Weighted clusters for the spin-3/2 Heisenberg model on the doubly decorated square lattice, J = (0.4, 1)

Spins 3/2 sit on the infinite square lattice with two extra sites in a row on every bond. Its 2D cell has five sites (A, B1 to B4), and B2(−1,0) is B2 shifted by (−1,0) cells. Each cell's six bonds form two symmetry classes:
class 1, J₁ = 0.4: A–B1, A–B2, A–B3, A–B4 (making four-arm stars)
class 2, J₂ = 1: B1–B2(−1,0), B3–B4(0,−1) (making dimers)
H = Σ J Sᵢ·Sⱼ counts each bond once, with ħ = 1. Bound the ground-state energy per site, e.

Bounds are rounded outwards (lower ones down, upper ones up), and a tiny safety margin can shift even round values. Unless stated otherwise, gaps and percentages come from the printed numbers.

Let c₁, c₂ be the means of ⟨S·S⟩ over each class. Then e = 0.32 c₁ + 0.4 c₂. Adding angular momenta shows c₂ ≥ −15/4 on a bond and c₁ + c₂ ≥ −6 on a two-arm star (B1, A, B2(−1,0)). Multiplying by 0.08 and 0.32 and summing gives e ≥ −2.2200.

Any state bounds e from above. These repeat a unit along the given cell vectors, perhaps with commuting or disjoint gates on top, so that interval arithmetic can evaluate them on the infinite lattice.
optimized unit | repeated by | e ≤
ten unentangled spins | (1,1) (1,−1) | −1.62 + 10⁻⁶
ten spins with 12 commuting gates exp(−iθSᶻSᶻ), one a bond, in local axes | (1,1) (1,−1) | −1.9293
one 8-site, one 7-site and one 5-site cluster | (2,0) (0,2) | −1.9696
one 8-site, one 7-site and one 5-site cluster joined by four 2-site gates | (2,0) (0,2) | −1.9947

For Anderson's cluster bound, spread one cell's total couplings, 1.6 for c₁ and 2 for c₂, over the matching terms in a cluster, to make an operator W. Averaged over its symmetry copies, ⟨W⟩ = 5e in the ground state, so e ≥ λ/5 for its lowest eigenvalue λ. The weights can be tuned, and other terms added with weights that cancel over equivalent places, since neither changes that average. These are five of 15 clusters tried with tuned weights, each the best trade-off of bound and simplicity in its size range, except IV, picked as a weaker contrast:
I, B1 with its two neighbours: B1, A, B2(−1,0)
II, B1 with its two neighbours and two further sites: B1, A, B2(−1,0), B2, B1(1,0)
III, B1 with its two neighbours and three further sites: B1, A, B2(−1,0), A(−1,0), B3, B4
IV, a class-2 bond with its two neighbours and two further sites: B1, B2(−1,0), A, A(−1,0), B2, B1(−1,0)
V, B1 with its two neighbours and five further sites: B1, A, B2(−1,0), B2, A(−1,0), B1(1,0), B3, B4

The table has certified lower bounds on e, with the number of free weights in brackets. The gap is from a row's best bound to the best trial state's energy, relative to that energy's magnitude, 1.9947.
cluster | sites | bonds by class | equal weights | tuned weights | added pair terms | added four-site terms | gap | seconds
I | 3 | 1+1 | −2.1647 | none free | none free | not run | 8.5% | <0.1
II | 5 | 2+2 | −2.1279 | none free | none free | none free | 6.7% | <0.1
III | 6 | 4+1 | −2.1542 | −2.1078 (2) | −2.1077 (6) | none free | 5.7% | 0.4
IV | 6 | 4+1 | −2.2400 | −2.1278 (1) | −2.1278 (2) | none free | 6.7% | 0.3
V | 8 | 5+2 | −2.1281 | −2.0855 (4) | −2.0685 (20) | not run | 3.7% | 24
On V, tuned weights close 32% of the gap from −2.1281 and added pair terms 13%.

Number the sites of V from 1 to 8. Each row's terms share its weight evenly.
for | terms | equal weight | mean in a ground state of that W | tuned weight
c₁ | 1–2 | 0.32 | −2.072 | 0.6
c₁ | 2–4 | 0.32 | −1.714 | 0.3
c₁ | 2–7, 2–8 | 0.64 | −2.772 | 0.3
c₁ | 3–5 | 0.32 | −2.462 | 0.4
c₂ | 1–3 | 1 | −3.300 | 1.6
c₂ | 4–6 | 1 | −3.567 | 0.4
Equal weights let c₁ be −2.772 on 2–7 but −1.714 on the equivalent 2–4. Tuning gives these two terms the weights 0.15 and 0.30, and both means become −2.393 in a mixture of the tuned W's lowest states. For total Sᶻ = 1, 2, 3, 4, 5, W's lowest levels are −10.4303, −10.4303, −10.4303, −10.1396, −9.6051, and no other sector goes below the least of them. With these rounded weights, interval Cholesky factorization proves W ≥ −10.4304, so e ≥ −2.0861. The table's −2.0855 comes from a separate certificate, with the weights tuned to seven decimals.

That optimum still tells apart operators that the lattice makes equivalent. Added terms equalize the sets (a), (b) and (c) in turn, each the best of up to four tried, using three of the 16 further free weights.
set | added terms | mean just before its turn | weight
(a) | S·S on 1–4 | 1.491 | −0.1
(a) | S·S on 7–8 | 2.250 | 0.1
(b) | S·S on 3–7, 3–8 | −1.570 | 0.11
(b) | S·S on 6–7, 6–8 | −1.911 | −0.11
(c) | (S·S)² on 1–4 | 4.422 | 0.01
(c) | (S·S)² on 7–8 | 4.050 | −0.01
The six earlier weights are now 0.54, 0.28, 0.4, 0.38, 1.74, 0.26. With this rounding, W ≥ −10.3488, so e ≥ −2.0698, a gain of 0.0163. With unrounded weights, the three steps bring 70%, 26% and 4% of the gain. The table's −2.0685 comes from a separate certificate, with all 20 free weights tuned to seven decimals.

The best lower bound is the table's entry for V with added pair terms, whose certificate isn't printed. So −2.0685 ≤ e ≤ −1.9947, which is 0.3747 to 0.4485 below the unentangled state's −1.62. Quantum Monte Carlo on 980 sites at temperature 1/20 gives an uncertified −2.0261 ± 0.0004, 57% of the way from the lower bound to the upper.
uncertified mean | optimum of cluster V | best trial state | difference × coefficient in e
c₁ | −2.3308 | −2.1363 | 0.0622
c₂ | −3.3064 | −3.2778 | 0.0114
The last column adds up to 0.0736, which differs from cluster V's gap of 0.0738 owing to rounding.

Retuning cluster III, without added terms, at other values of J₁ gives these bounds, beside its uncertified means:
J₁ | e ≥ | c₁ | c₂
−0.2 | −1.6847 | 1.74 | −3.52
0 | −1.5001 | 0.0001 | −3.75
0.2 | −1.7253 | −2.19 | −3.44
0.6 | −2.5182 | −2.60 | −3.17
0.8 | −2.9385 | −2.65 | −3.11
1.2 | −3.7918 | −2.68 | −3.04
Used as a trial state at another J₁, the original ground state has energy e + (0.8 c₁)(J₁ − 0.4), which can't be below that row's bound. Since e ≤ −1.9947, J₁ = 1.2 gives c₁ ≥ (−3.7918 + 1.9947)/0.64 ≥ −2.808 and J₁ = 0.2 gives c₁ ≤ (−1.7253 + 1.9947)/(−0.16) ≤ −1.683.